Beyond T2 with three-electron density matrices: metaboric acid (HOBO), (8e, 7o)

The model geometry is planar Cs, with these bond lengths in Å: B–O1 1.32; B–O2 1.21; O1–H 0.96. Angles: O1–B–O2 180°, H–O1–B 117°. H is the Coulomb Hamiltonian of 8 electrons in the 7 natural orbitals of a ¹A′ CASSCF/STO-3G solution, with 7 inner orbitals (6 a′, 1 a″) kept full. This finite model is defined by its integrals in double precision, and its lower bounds say nothing about the continuum.

Orbitals (Cs labels; main atomic weights):
1 (a′): σ(B–O); O1 2p 55%, O2 2s 24%
2 (a′): σ(B–O2); O2 2p 68%, B 2p 15%
3 (a″): π(B–O2); O2 2p 76%, B 2p 21%
4 (a′): in-plane π(B–O2); O2 2p 73%, B 2p 26%
5 (a′): in-plane π*(B–O2); B 2p 68%, O2 2p 27%
6 (a″): π*(B–O); B 2p 69%, O2 2p 24%
7 (a′): σ*(B–O2); B 2s 54%, O2 2p 18%

The determinant Φ with occupations |2222000⟩ lies at −172.6993 hartree. E is H's lowest singlet eigenvalue, in millihartree (mEh) from there, and −E will be called the correlation energy. How much of the gap that the two-electron conditions leave do the four three-electron conditions close, and which of them matter?

Energy bounds are rounded outwards (lower ones down, upper ones up). The gaps and percentages that follow come from the printed numbers, except the last sentence's shares, which are rounded to add up to 100%.

⟨H⟩ is linear in the one- and two-electron density matrices (the moments), so its minimum under conditions that every state obeys is a lower bound, here certified in interval arithmetic. The minimizing moments are called the optimum. With annihilators a, occupations n = a†a and their total N, ⟨B†B⟩ ≥ 0 for any linear combination B of monomials aa (D), a†a† (Q) or a†a (G). For aaa (T1) or a†aa (T2), the three-electron terms cancel in ⟨B†B + BB†⟩ ≥ 0. The moments are spin-invariant, and obey the sum rules ⟨X(N − 8)⟩ = ⟨XS_z⟩ = 0 for X = 1 or a†a.

Full CI (260 ¹A′ functions) gives a state Ψ with the leading weights |2222000⟩ 0.933, |2211110⟩ 0.019, |2220200⟩ 0.014, |2202020⟩ 0.010, |2121101⟩ 0.0077, |2112011⟩ 0.0070. Ψ proves E ≤ −112.3553 and is numerically exact, so a lower bound's gap to that is its own slack. With two-electron moments alone:
conditions | E ≥ | gap | gap over −E | seconds
DQG | −117.80 | 5.4447 | 4.8% | 0.3
DQG+T1 | −115.83 | 3.4747 | 3.1% | 0.7
DQG+T1+T2 | −112.870 | 0.5147 | 0.46% | 3.6

T1 and T2 each ask only that a sum of two squares be positive. With three-electron moments as further unknowns, each square can be held positive alone: ⟨B†B⟩ ≥ 0 for B of type aaa (D3) and a†a†a† (Q3), which add up to T1, and a†aa (E3) and a†a†a (F3), which add up to T2. The sum rules, now also with X = a†a†aa, tie the 56 electron triples to the 28 pairs. The unknowns grow from 365 to 3,903, and the new conditions are matrices of these sizes, by spatial symmetry.
operators | a′ | a″
D3, Q3, spin 1/2 | 60 | 52
D3, Q3, spin 3/2 | 15 | 20
E3, F3, spin 1/2 | 185 | 158
E3, F3, spin 3/2 | 75 | 72

Each line below adds some of them to DQG+T1+T2. An eigenvalue is the least value of a condition's mean square over B with coefficients of norm 1, and the last column has those below −10⁻⁵ of the conditions left out, at the optimum found. That optimum is uncertified. Its three-electron moments do not enter ⟨H⟩ and need not be unique, so one violated inequality can sometimes be mended at no cost, even where the whole condition cannot.
added | E ≥ | gap over −E | share of the DQG+T1+T2 gap closed | seconds | eigenvalues
D3 and Q3 | −112.870 | 0.46% | 0% | 60 | E3 −0.0079, F3 −0.0087
E3 | −112.4321 | 0.068% | 85% | 56 | Q3 −0.00018, F3 −0.00026
F3 | −112.3893 | 0.030% | 93% | 53 | D3 −0.00007, E3 −0.00016
E3 and F3 | −112.3715 | 0.014% | 97% | 72 | –
all four | −112.3711 | 0.014% | 97% | 75 | –

With D3 and Q3, the optimum violates F3, for example on orbitals 1 [σ(B–O)], 3 [π(B–O2)], 4 [in-plane π(B–O2)], 5 [in-plane π*(B–O2)], 6 [π*(B–O)] and 7 [σ*(B–O2)]. Take B₁ = a†₄↑a†₅↑a₆↓ and B₂ = a†₁↑a†₃↑a₇↓.
rounded mean of | Ψ | optimum
B₁†B₁ = (1−n₄↑)(1−n₅↑)n₆↓ = n₆↓ − n₄↑n₆↓ − n₅↑n₆↓ + n₄↑n₅↑n₆↓ | 0.00012 | 0.00018
B₂†B₂ = (1−n₁↑)(1−n₃↑)n₇↓ | 0.00001 | 0.00002
B₁†B₂ = a†₆↓a₅↑a₄↑a†₁↑a†₃↑a₇↓ = a†₁↑a†₃↑a†₆↓a₇↓a₅↑a₄↑ | 0.00000 | 0.00011
In the last column the cross term's size exceeds the Cauchy–Schwarz limit √(0.00018×0.00002) = 0.00006. For B = B₁ − 2B₂, ⟨B†B⟩ = 0.00018 + 4×0.00002 − 4×0.00011 = −0.00018, against 0.00016 in Ψ. T2 lets this pass, because the optimum's ⟨BB†⟩ is about 3.9, which makes up for it. Imposing this 2×2 block alone gains next to nothing.

With E3, the optimum violates F3, for example on orbitals 1 [σ(B–O)], 3 [π(B–O2)], 6 [π*(B–O)] and 7 [σ*(B–O2)]. Take B₁ = a†₆↓a†₇↑a₃↓ and B₂ = a†₁↓a†₃↑a₃↓.
rounded mean of | Ψ | optimum
B₁†B₁ = n₃↓(1−n₆↓)(1−n₇↑) = n₃↓ − n₃↓n₆↓ − n₃↓n₇↑ + n₃↓n₆↓n₇↑ | 0.963504 | 0.963402
B₂†B₂ = (1−n₁↓)(1−n₃↑)n₃↓ | 0.000126 | 0.000100
B₁†B₂ = n₃↓a†₁↓a†₃↑a₇↑a₆↓ | −0.010656 | −0.010764
In the last column the cross term's size exceeds the Cauchy–Schwarz limit √(0.963402×0.000100) = 0.009815. For B = B₁ + 72B₂, ⟨B†B⟩ = 0.963402 + 5184×0.000100 − 144×0.010764 = −0.068214, against 0.082224 in Ψ. T2 lets this pass, because the optimum's ⟨BB†⟩ is about 73, which makes up for it. Imposing this 2×2 block alone gains next to nothing.

The optima can be compared with Ψ. In this selection, n with no arrow counts both spins, and S is an orbital's spin.
rounded mean of | Ψ | all four | DQG+T1+T2 | DQG
n₁ | 1.998 | 1.998 | 1.998 | 1.997
n₂ | 1.977 | 1.977 | 1.977 | 1.975
n₃ | 1.947 | 1.947 | 1.946 | 1.941
n₄ | 1.939 | 1.939 | 1.938 | 1.933
n₅ | 0.061 | 0.061 | 0.062 | 0.068
n₆ | 0.053 | 0.053 | 0.054 | 0.059
n₇ | 0.025 | 0.025 | 0.025 | 0.027
a†₅↑a†₅↓a₄↓a₄↑ | −0.116 | −0.116 | −0.117 | −0.121
a†₆↑a†₆↓a₃↓a₃↑ | −0.100 | −0.100 | −0.102 | −0.103
a†₇↑a†₇↓a₂↓a₂↑ | −0.053 | −0.053 | −0.054 | −0.056
S₄·S₅ | −0.018 | −0.018 | −0.018 | −0.019
S₃·S₆ | −0.018 | −0.018 | −0.018 | −0.019

So −112.3711 ≤ E ≤ −112.3553. The three-electron conditions divide the gap by about 0.5147/0.0158 = 33, for 21 times the run time. What is left is the sum of the certificate's squares in Ψ. In the one found, before rounding, F3 holds 69%, E3 holds 28% and Q3 holds 3%.